A ladder of bounds on the lowest ¹Σ⁺ and ³Σ⁺ levels of two electrons on charges 1 and 3/4 at R = 1 bohr

Two electrons move in the continuum around fixed point charges: X(1) and X(2) are a distance R apart, where R = 1. In atomic units Ĥ = h₁ + h₂ + 1/r₁₂, with h = −∇²/2 − 1/r_X(1) − (3/4)/r_X(2). Energies omit the Coulomb energy among the centres, (3/4)/1 = 0.75. The point group is C∞v, of whose rotations about the z axis only multiples of 45° are used to sort the states. In each of the sectors ¹Σ⁺ (totally symmetric) and ³Σ⁺, the levels are E₀ ≤ E₁ ≤ …, with each multiplet counted once. Enclose E₀.

Bounds are rounded outwards (lower ones and ρ down, upper ones up). Percentage gaps come from the printed numbers.

The simplest bound unites the centres. With the hydrogen-like g_A = −∇²/2 − 1.75/r_A, h = (4/7)g_X(1) + (3/7)g_X(2), so dropping the repulsion and filling each g's shells gives at least −3.0625 for singlets (1s²) and −1.9140625 for triplets (1s 2s). The states of h below −0.08 are counted by the eigenvalues above 1 of its Birman–Schwinger kernel. Expanding that in 1300 Sturmians, with a bound on the rest, shows that eigenvalue number 31 is at most 0.894, so there are only 30: 10×σ + 6×π + 3×δ + φ. Gaussian orbitals |i⟩ approximate those, and 5×σ + 3×π + δ more allow for correlation. Bounds on their residuals prove h ≥ Σ eᵢ|i⟩⟨i| − 0.08(1 − P), where P projects on all 43. These are the main ones used below, with their radius about the centre of charge, their mean inverse distance from each kind of centre (which shows where they sit) and their e:

orbital | √⟨r²⟩ | ⟨1/r_X(1)⟩ | ⟨1/r_X(2)⟩ | e
1σ | 1.27 | 1.19 | 1.07 | −1.1676
2σ | 2.84 | 0.51 | 0.53 | −0.4206
3σ | 4.25 | 0.36 | 0.34 | −0.3326
4σ | 7.2 | 0.21 | 0.22 | −0.1805
5σ | 6.3 | 0.20 | 0.20 | −0.1719
6σ | 9.0 | 0.17 | 0.16 | −0.1548

¹Σ⁺ has 15·16/2 (σ⊗σ) + 9·10/2 (π⊗π) + 4·5/2 (δ⊗δ) + 1·2/2 (φ⊗φ) = 176 configurations. ³Σ⁺ has 15·14/2 (σ⊗σ) + 9·8/2 (π⊗π) + 4·3/2 (δ⊗δ) = 147 configurations. Without repulsion a configuration has its bare energy, the sum of its e. A state with an electron outside P is only known to lie above −1.1676 − 0.08 = −1.2476, a ceiling on every bound from these orbitals. Bazley's projection restores part of the repulsion: by Cauchy–Schwarz, 1/r₁₂ is at least the operator that is (Q r₁₂ Q)⁻¹ on a set Q of configurations and 0 elsewhere, so that replacement lowers every level.

Alone in Q, a configuration is lifted by 1/⟨r₁₂⟩, which is less than its true ⟨1/r₁₂⟩, while the others stay at their bare energies. The lowest few are:

sector | configuration | bare | ⟨r₁₂⟩ | bare + 1/⟨r₁₂⟩ | ⟨1/r₁₂⟩
¹Σ⁺ | (1σ)² | −1.1676 − 1.1676 = −2.3352 | 1.623 | −1.72 | 0.822
¹Σ⁺ | 1σ 2σ | −1.1676 − 0.4206 = −1.5882 | 2.629 | −1.21 | 0.527
¹Σ⁺ | 1σ 3σ | −1.1676 − 0.3326 = −1.5002 | 4.084 | −1.26 | 0.343
¹Σ⁺ | 1σ 4σ | −1.1676 − 0.1805 = −1.3481 | 6.808 | −1.20 | 0.213
¹Σ⁺ | 1σ 5σ | −1.1676 − 0.1719 = −1.3395 | 6.028 | −1.17 | 0.199
³Σ⁺ | 1σ 2σ | −1.1676 − 0.4206 = −1.5882 | 3.025 | −1.26 | 0.396
³Σ⁺ | 1σ 3σ | −1.1676 − 0.3326 = −1.5002 | 4.153 | −1.26 | 0.281
³Σ⁺ | 1σ 4σ | −1.1676 − 0.1805 = −1.3481 | 6.857 | −1.20 | 0.186
³Σ⁺ | 1σ 5σ | −1.1676 − 0.1719 = −1.3395 | 6.032 | −1.17 | 0.196
³Σ⁺ | 1σ 6σ | −1.1676 − 0.1548 = −1.3224 | 8.573 | −1.21 | 0.147

With Q made of all configurations of the lowest orbitals (13 s in all), each sector's first two levels are bounded as follows:

orbitals | size of Q in ¹Σ⁺ | E₀ ≥ | E₁ ≥ | size of Q in ³Σ⁺ | E₀ ≥ | E₁ ≥
1 | 1 | −1.7193 | −1.5882 | 0 | −1.5882 | −1.5002
2 | 3 | −1.7160 | −1.5002 | 1 | −1.5002 | −1.3481
4 | 4 | −1.7134 | −1.5002 | 1 | −1.5002 | −1.3481
5 | 7 | −1.7052 | −1.3481 | 3 | −1.3481 | −1.3395
7 | 16 | −1.7042 | −1.3224 | 10 | −1.3224 | −1.2676
13 | 22 | −1.7032 | −1.3224 | 13 | −1.3224 | −1.2676
17 | 52 | −1.7007 | −1.2568 | 39 | −1.2681 | −1.2628
30 | 83 | −1.6995 | −1.2525 | 63 | −1.2679 | −1.2626
36 | 117 | −1.6881 | −1.2514 | 93 | −1.2663 | −1.2611
43 | 176 | −1.6483 | ceiling | 147 | −1.2637 | −1.2576

For a normalized ψ of K symmetrized correlated Gaussians, λ = ⟨Ĥ⟩ is an upper bound and r = (Ĥ − λ)ψ is the residual. If λ < ρ ≤ E₁, then (Ĥ − E₀)(Ĥ − ρ) ≥ 0, which gives Temple's E₀ ≥ λ − ‖r‖²/(ρ − λ). Even with half its kinetic energy, h is certified to stay above −1.85. So with T the electrons' kinetic energy and any s > 0, Ĥ + c ≥ (T + s)/2 for c = 3.7 + s/2. Dividing the product by Ĥ + c discounts the residual's short wavelengths, and gives the weighted bound E₀ ≥ λ − μ(ρ + c)/(ρ − λ) for a certified μ ≥ 2⟨r|(T + s)⁻¹|r⟩. Both norms are rounded up far enough to cover the rounding of λ.

¹Σ⁺ has ρ = −1.248, s = 1 and c = 4.2:

K | λ | ‖r‖² | μ | Temple's bound | weighted bound | seconds
4 | −1.604 | 0.724 | 0.0515 | −3.64 | −2.032 | 0.1
8 | −1.6236 | 0.424 | 0.0117 | −2.76 | −1.7156 | 0.3
16 | −1.6277 | 0.240 | 0.00210 | −2.260 | −1.6441 | 0.7
32 | −1.62855 | 0.0861 | 0.000348 | −1.855 | −1.63125 | 1.4
64 | −1.628682 | 0.0366 | 2.63×10⁻⁵ | −1.7249 | −1.628886 | 3.3
128 | −1.6286912 | 0.0142 | 2.32×10⁻⁶ | −1.6660 | −1.6287092 | 9.3
256 | −1.62869196 | 0.00638 | 2.59×10⁻⁷ | −1.6455 | −1.62869397 | 33

In the last row ρ − λ = 0.38069196, so the weighted bound subtracts 2.59×10⁻⁷·2.952/0.38069196 ≤ 0.00000201.

³Σ⁺ has ρ = −1.258, s = 1 and c = 4.2:

K | λ | ‖r‖² | μ | Temple's bound | weighted bound | seconds
4 | −1.253 | 0.374 | 0.0166 | no bound | no bound | 0.2
8 | −1.2600 | 0.212 | 0.00332 | −107.3 | −6.1438 | 0.4
16 | −1.2618 | 0.135 | 0.00113 | −36.8 | −2.1367 | 0.8
32 | −1.2625 | 0.0688 | 0.000329 | −16.6 | −1.4776 | 1.7
64 | −1.26271 | 0.0297 | 3.83×10⁻⁵ | −7.57 | −1.28664 | 4.4
128 | −1.26272 | 0.0133 | 5.05×10⁻⁶ | −4.09 | −1.26587 | 11
256 | −1.262728 | 0.0108 | 8.57×10⁻⁷ | −3.55 | −1.263262 | 36

In the last row ρ − λ = 0.004728, so the weighted bound subtracts 8.57×10⁻⁷·2.942/0.004728 ≤ 0.000534.

Here are the lower bounds together. In brackets is each one's gap to the best upper bound, relative to the ionization energy (the ion's ground energy, from a separate trial function, less this level's upper bound: −1.167 + 1.628 = 0.461 for ¹Σ⁺, −1.167 + 1.262 = 0.095 for ³Σ⁺).

method | ¹Σ⁺ | ³Σ⁺
united centres | −3.063 (311%) | −1.915 (687%)
bare | −2.3352 (153%) | −1.5882 (343%)
Bazley, one configuration | −1.7193 (20%) | −1.5002 (250%)
Bazley, 43 orbitals | −1.6483 (4.3%) | −1.2637 (1.0%)
Temple | −1.6455 (3.6%) | −3.55 (2408%)
weighted | −1.62869397 (0.00044%) | −1.263262 (0.56%)
E₀ ∈ | [−1.62869397, −1.62869196] | [−1.263262, −1.262728]

³Σ⁺ − ¹Σ⁺ is in [0.36542996, 0.36596597], and the first row whose bound on ³Σ⁺ proves that order is "bare". Adding 0.75 for the centres puts ¹Σ⁺ below −0.878, at least 0.096 below separated centres with one 1s electron on a charge 1 and one 1s electron on a charge 3/4 (−1/2 − 9/32 = −0.78125). Adding 0.75 for the centres puts ³Σ⁺ above −0.514, at least 0.267 above separated centres with one 1s electron on a charge 1 and one 1s electron on a charge 3/4. The lowest triplet is ³Σ⁺, as the same methods give at least −1.2476 in every other sector. The last trial functions have these means, which are not bounds (Σ runs over the electrons, and equivalent centres are averaged):

state | kinetic energy | r₁₂ | 1/r₁₂ | Σ1/r_X(1) | Σ1/r_X(2)
¹Σ⁺ | 1.167 | 2.18 | 0.596 | 2.006 | 1.848
³Σ⁺ | 0.921 | 6.02 | 0.200 | 1.422 | 1.282